Grand potential of free fermions on the star (3.12.12) lattice at T = 1/2

The infinite star (3.12.12) lattice has sites A to F in each cell (r₁,r₂). The bonds are A–B, A–C, A–F(0,−1), B–C, B–E(−1,0), C–D, D–E, D–F, E–F and their translates, where a bare letter means cell 0. Spinless fermions hop with the one-particle matrix h, whose elements are −1 on every bond, with site energies 2 on A and 0 on B, C, D, E, F measured from the chemical potential. With Boltzmann's constant 1, bound W = 1/6 − T ln 2 − Ω, where Ω is the grand potential per site.

Bounds are rounded outwards (lower ones down, upper ones up), and the gaps between them come from the printed numbers.

Over h's eigenvalues ε, Ω = ⟨ε⟩/2 − T⟨ln 2cosh(ε/2T)⟩. So W is the mean of g(x) = (1/2) ln cosh(√x) over the spectrum of x = h². As a sum of T ln(1 + x/ν²) over Matsubara frequencies ν, g has derivatives of alternating sign. The absolute entries of h map the site weights (2, 1, 1, 1, 1, 1) to (7, 4, 4, 3, 3, 4), at most 4 times as much, so x ≤ 16.

Summing the squares in a row of hᵏ gives the diagonal of h²ᵏ.
At A, h²: 2² + 3×1² = 7; h⁴: 7² + 2² + 6×1² = 59; h⁶: 18² + 9² + 2×7² + 10×1² = 513; h⁸: 59² + 20² + 2×12² + 4×9² + 10×1² = 4503.
At B and C, h²: 3×1² = 3; h⁴: 3² + 6×1² = 15; h⁶: 7² + 5² + 3² + 10×1² = 93; h⁸: 15² + 12² + 9² + 8² + 2×7² + 5² + 3×2² + 10×1² = 659.
At D and E, h²: 3×1² = 3; h⁴: 3² + 6×1² = 15; h⁶: 3×5² + 2² + 10×1² = 89; h⁸: 15² + 2×9² + 8² + 7² + 6² + 5² + 2×2² + 10×1² = 579.
At F, h²: 3×1² = 3; h⁴: 3² + 2² + 6×1² = 19; h⁶: 9² + 2×5² + 10×1² = 141; h⁸: 20² + 19² + 2×9² + 2×7² + 2×6² + 2×2² + 10×1² = 1111.

For k = 0, 1, …, the moments mₖ = ⟨xᵏ⟩ begin 1, 11/3, 23, 509/3, 4045/3, 11137, 94077, 806175. The means of (16 − x)xᵏ begin 37/3, 107/3, 595/3, 4099/3, 31309/3, 84115.

A Gauss, Radau or Lobatto rule replaces the spectrum by a few weighted nodes with the same moments up to order K, fixing none, one or both ends of x's range as nodes. The others are the roots of a polynomial that is orthogonal under the weight which vanishes at those ends. The rule integrates a Hermite interpolant of g, whose remainder has one sign, so rules with a node at 0 give lower bounds and the others upper bounds.
K = 1: Lobatto gives (37/48) g(0) + (11/48) g(16), so W ≥ 0.378.
   Gauss gives g(11/3), so W ≤ 0.622.
K = 2: Radau gives (86/207) g(0) + (121/207) g(69/11), so W ≥ 0.531.
   Radau gives 0.9409 g(107/37) + (86/1455) g(16) ≈ 0.4894 + 0.0977, so W ≤ 0.588.
K = 3: Lobatto gives 0.3700 g(0) + 0.6144 g(595/107) + 0.01563 g(16) ≈ 0 + 0.514 + 0.026, so W ≥ 0.540.
   Gauss, from the roots of 43x² − 384x + 419, gives 0.6250 g(1.272) + 0.3750 g(7.658) ≈ 0.167 + 0.390, so W ≤ 0.557.
K = 4: Radau, from the roots of 419x² − 4687x + 10012, gives 0.24604 g(0) + 0.47821 g(2.875) + 0.27575 g(8.311) ≈ 0 + 0.2476 + 0.3023, so W ≥ 0.5499.
   Radau, from the roots of 5283x² − 43999x + 42284, gives 0.58654 g(1.1086) + 0.409896 g(7.2198) + 0.00356618 g(16) ≈ 0.1392 + 0.4096 + 0.0059, so W ≤ 0.5547.
K = 5: Lobatto, from the roots of 42284x² − 455579x + 913527, gives 0.2329 g(0) + 0.46999 g(2.6638) + 0.296466 g(8.11048) + 0.0006387 g(16) ≈ 0 + 0.22947 + 0.31990 + 0.00106, so W ≥ 0.5504.
   Gauss, from the roots of 3695x³ − 48332x² + 150796x − 68201, gives 0.4013 g(0.5428) + 0.36544 g(3.9683) + 0.233234 g(8.56927) ≈ 0.05014 + 0.24071 + 0.26088, so W ≤ 0.5518.
K = 6: Radau, from the roots of 9743x³ − 153998x² + 694678x − 814385, gives 0.1917 g(0) + 0.3706 g(1.826) + 0.2387 g(5.232) + 0.199036 g(8.74737) ≈ 0 + 0.13398 + 0.19149 + 0.22562, so W ≥ 0.55109.
   Radau, from the roots of 5106263x³ − 64448030x² + 188870470x − 75490121, gives 0.3765 g(0.4733) + 0.374735 g(3.69597) + 0.2485866 g(8.452146) + 0.0001484 g(16) ≈ 0.041423 + 0.234304 + 0.275569 + 0.000245, so W ≤ 0.55155.

Gaps are relative to the last row's midpoint, W ≈ 0.551, and some odd K are skipped.
K | W ≥ | W ≤ | gap/W
6 | 0.55109 | 0.55155 | 0.083%
7 | 0.55113 | 0.55126 | 0.024%
8 | 0.551201 | 0.551245 | 0.0080%
10 | 0.5512107 | 0.5512155 | 0.00087%
12 | 0.55121217 | 0.55121267 | 9.1×10⁻⁵%
These rules and 20 exact moments took 0.2 s. The high-temperature series begins 11/12 − 23/24 + 509/270 − 13753/3024 ≈ −2.704, with growing terms. At K = 8, knowing only x ≤ 32 gives W ≤ 0.551252, and having no ceiling W ≤ 0.551260, which multiply the gap by 1.2 and 1.3.

Now reverse the hopping's sign on the A–C and A–F(0,−1) bonds.
At A, h²: 2² + 3×1² = 7; h⁴: 7² + 2×3² + 2² + 4×1² = 75; h⁶: 22² + 2×11² + 9² + 2×3² + 8×1² = 833.
At B and C, h²: 3×1² = 3; h⁴: 2×3² + 5×1² = 23; h⁶: 11² + 7² + 5² + 4² + 3² + 9×1² = 229.
At D and E, h²: 3×1² = 3; h⁴: 3² + 6×1² = 15; h⁶: 3×5² + 3² + 2² + 9×1² = 97.
At F, h²: 3×1² = 3; h⁴: 3² + 2² + 6×1² = 19; h⁶: 9² + 2×5² + 2×3² + 8×1² = 157.
The moments become 1, 11/3, 85/3, 821/3, 2863, 93091/3, …, first differing at m₂. With the same K for both models, it takes K = 3 to prove that this raises Ω, by W ≤ 0.536 against the old bound, W ≥ 0.540.